Ising model on the tetragonal lattice of chains, with J₁, J₂, J₃, J₃′ and J₅′

The infinite tetragonal lattice of chains consists of the integer points (x, y, z), with metric R² = 3x² + 3y² + z². Each site has a spin σ = ±1, and H = Σ J σᵢσⱼ, counting each pair once, with couplings labelled by symmetry class.

class | R² | example | pairs per site
1 | 1 | (0,0,0) to (0,0,1) | 1
2 | 3 | (0,0,0) to (1,0,0) | 2
3 | 4 | (0,0,0) to (1,0,1), Δz = ±1 | 4
3′ | 4 | (0,0,0) to (0,0,2), Δz = ±2 | 1
5′ | 7 | (0,0,0) to (1,1,1), Δz = ±1 | 4

Bound the ground-state energy per site, E₀, for (J₁, J₂, J₃, J₃′, J₅′) = (−8, −3, 2, 8, −2), (3, 1, −1, 1, −1), (5, 2, 2, −1, −1), (5, 3, −1, 3, −1) and (−8, 2, −1, 1, 1).

With spatial averages C = ⟨σᵢσⱼ⟩, the energy per site is E = J₁C₁ + 2J₂C₂ + 4J₃C₃ + J₃′C₃′ + 4J₅′C₅′. An inequality that holds in every state of a small cluster can be averaged over all the cluster's symmetry images. That makes it a linear constraint on these moments in any configuration, periodic or not. Below, a, b, c, … are the values on a cluster's sites, in order, and brackets give the classes of their pairs. Each step adds a constraint that the last optimum violates, and minimizes E again. The steps were picked from a wider search, with the final certificate known.

For (−8, −3, 2, 8, −2), E = −8C₁ − 6C₂ + 8C₃ + 8C₃′ − 8C₅′. Term by term, E ≥ −38 at the moments (C₁, C₂, C₃, C₃′, C₅′) = (1, 1, −1, −1, 1).
On the right triangle a (0,0,0), b (0,1,0), c (1,0,1) [ab in class 2; ac in 3; bc in 5′], ⟨(a−b+c)²⟩ = 3 − 2C₂ + 2C₃ − 2C₅′ ≥ 1, as the sum is odd, so L₁ = 1 − C₂ + C₃ − C₅′ ≥ 0. It was −2 at the last optimum; now linear programming gives E ≥ −26 at (1, −1, −1, −1, 1).
On the straight row a (0,0,0), b (0,0,1), c (0,0,2) [ab, bc in 1; ac in 3′], (a−b+c)² ≥ 1 gives L₂ = 1 − 2C₁ + C₃′ ≥ 0. It was −2; now E ≥ −18 at (0, −1, −1, −1, 1).
On (0,0,0), (1,1,1), (0,0,2) [ac in 3′; ab, bc in 5′], (a−b+c)² ≥ 1 gives L₃ = 1 + C₃′ − 2C₅′ ≥ 0. It was −2; now E ≥ −16 at (0, 0, −1, −1, 0).
On (0,0,0), (1,0,1), (0,0,2) [ab, bc in 3; ac in 3′], (a+b+c)² ≥ 1 gives L₄ = 1 + 2C₃ + C₃′ ≥ 0. It was −2; now E ≥ −14 at (0, 1, 0, −1, 0).
The certificate is E + 14 = 6L₁ + 4L₂ + L₃ + L₄ + 2(1 + C₃′), in which no term is negative. From above, a search of periodic cells suggests σ = −1 only where z ≡ 0, 1 mod 4 (4-site cell). Per cell 2 of 4, 0 of 8, 8 of 16, 4 of 4 and 8 of 16 pairs are antiparallel, which matches the optimum, so E₀ = −14.
Relative to the ordering energy (a uniformly random configuration’s energy minus this one’s), 14, the gap went 171%, 86%, 29%, 14%, 0, and dropping one constraint reopens it to 57% (L₁), 57% (L₂), 14% (L₃) or 14% (L₄). For general couplings the multipliers are −2J₂ on L₁, −J₁/2 on L₂, J₂ − 2J₅′ on L₃, J₂ + 2J₃ on L₄ and (J₁ − 4J₂ − 4J₃ + 2J₃′ + 4J₅′)/2 on (1 + C₃′). Varying J₃ alone, the proof holds for 3/2 ≤ J₃ ≤ 3. Above 3 the structure is beaten by σ = −1 only where x + y ≡ 0 mod 2 (2-site cell), with moments (1, −1, −1, 1, 1).

For (3, 1, −1, 1, −1), E = 3C₁ + 2C₂ − 4C₃ + C₃′ − 4C₅′. With L₁ to L₄, E ≥ −12 at (−1, −1, 1, 1, 1).
On the sites of L₁, (a+b−c)² ≥ 1 gives L₅ = 1 + C₂ − C₃ − C₅′ ≥ 0. It was −2; now E ≥ −8 at (−1, 0, 1, −1, 0).
On (0,0,0), (1,0,0), (0,0,1) [ac in 1; ab in 2; bc in 3], (a−b+c)² ≥ 1 gives L₆ = 1 + C₁ − C₂ − C₃ ≥ 0. It was −1; now E ≥ −7 at (−1, −1/2, 1/2, −1, 0).
On the sites of L₂, (a+b+c)² ≥ 1 gives L₇ = 1 + 2C₁ + C₃′ ≥ 0. It was −2; now E ≥ −6 at (−1, 0, 0, 1, 1).
The certificate is E + 6 = (1/2)L₃ + 3L₅ + L₆ + (1/2)L₇ + (1 + C₁). Take σ = −1 only where y + z ≡ 0 mod 2 (2-site cell). Per cell 2 of 2, 2 of 4, 4 of 8, 0 of 2 and 0 of 8 pairs are antiparallel, which matches the optimum, so E₀ = −6.
Relative to the ordering energy, 6, the gap went 100%, 33%, 17%, 0, and dropping one constraint reopens it to 100% (L₅), 33% (L₆) or 17% (L₇). Dropping just L₃ costs nothing. As C₃ = (1/4)L₃ − (1/2)L₅ − (1/2)L₆ − (1/4)L₇ + (1 + C₁), any configuration within ε of E₀ has −(1/2)ε ≤ C₃ ≤ ε.

For (5, 2, 2, −1, −1), E = 5C₁ + 4C₂ + 8C₃ − C₃′ − 4C₅′. With L₁ to L₇, E ≥ −22 at (−1, −1, −1, 1, 1).
On the sites of L₆, (a+b+c)² ≥ 1 gives L₈ = 1 + C₁ + C₂ + C₃ ≥ 0. It was −2; now E ≥ −12 at (1, −1, −1, 1, 1).
The certificate is E + 12 = L₁ + 5L₈ + 2(1 + C₃) + (1 − C₃′) + 3(1 − C₅′). Take σ = −1 only where x + y ≡ 0 mod 2 (2-site cell). Per cell 0 of 2, 4 of 4, 8 of 8, 0 of 2 and 0 of 8 pairs are antiparallel, which matches the optimum, so E₀ = −12.
Relative to the ordering energy, 12, the gap went 83%, 0, and dropping one constraint reopens it to 17% (L₁) or 83% (L₈). The simpler choice of σ = +1 everywhere has moments (1, 1, 1, 1, 1), so the certificate's nonzero terms are L₈ = 4 and 1 + C₃ = 2, and it lies 5·4 + 2·2 = 24 above the lower bound.

For (5, 3, −1, 3, −1), E = 5C₁ + 6C₂ − 4C₃ + 3C₃′ − 4C₅′. With L₁ to L₈, E ≥ −9 at (0, −1, 1, −1, −1).
The certificate is E + 9 = 4L₅ + (5/2)L₇ + 2(1 + C₂) + (1/2)(1 + C₃′). Take σ = −1 only where 2x + 2y + z ≡ 0, 1 mod 4 (4-site cell). Per cell 2 of 4, 8 of 8, 8 of 16, 4 of 4 and 8 of 16 pairs are antiparallel, and the moments are (0, −1, 0, −1, 0), so E₀ = −9.
Relative to the ordering energy, 9, dropping one constraint reopens the gap to 78% (L₅) or 56% (L₇). The simpler choice of σ = −1 only where x + y + z ≡ 0 mod 2 (2-site cell) has moments (−1, −1, 1, 1, −1), so the certificate's nonzero term is 1 + C₃′ = 2, and it lies (1/2)·2 = 1 above the lower bound.

For (−8, 2, −1, 1, 1), E = −8C₁ + 4C₂ − 4C₃ + C₃′ + 4C₅′. With L₁ to L₈, E ≥ −19 at (1, −1, 1, 1, −1).
On the sites of L₆, (a+b−c)² ≥ 1 gives L₉ = 1 − C₁ + C₂ − C₃ ≥ 0. It was −2; now E ≥ −11 at (1, −1, −1, 1, −1).
The certificate is E + 11 = L₂ + 4L₉ + 2(1 − C₁) + 4(1 + C₅′). Take σ = −1 only where y ≡ 0 mod 2 (2-site cell). Per cell 0 of 2, 2 of 4, 4 of 8, 0 of 2 and 8 of 8 pairs are antiparallel, and the moments are (1, 0, 0, 1, −1), so E₀ = −11.
Relative to the ordering energy, 11, the gap went 73%, 0, and dropping one constraint reopens it to 18% (L₂) or 73% (L₉). The simpler choice of σ = +1 everywhere has moments (1, 1, 1, 1, 1), so the certificate's nonzero term is 1 + C₅′ = 2, and it lies 4·2 = 8 above the lower bound.

The searches whose results were kept took 0.01 s, with candidate clusters and inequalities already listed.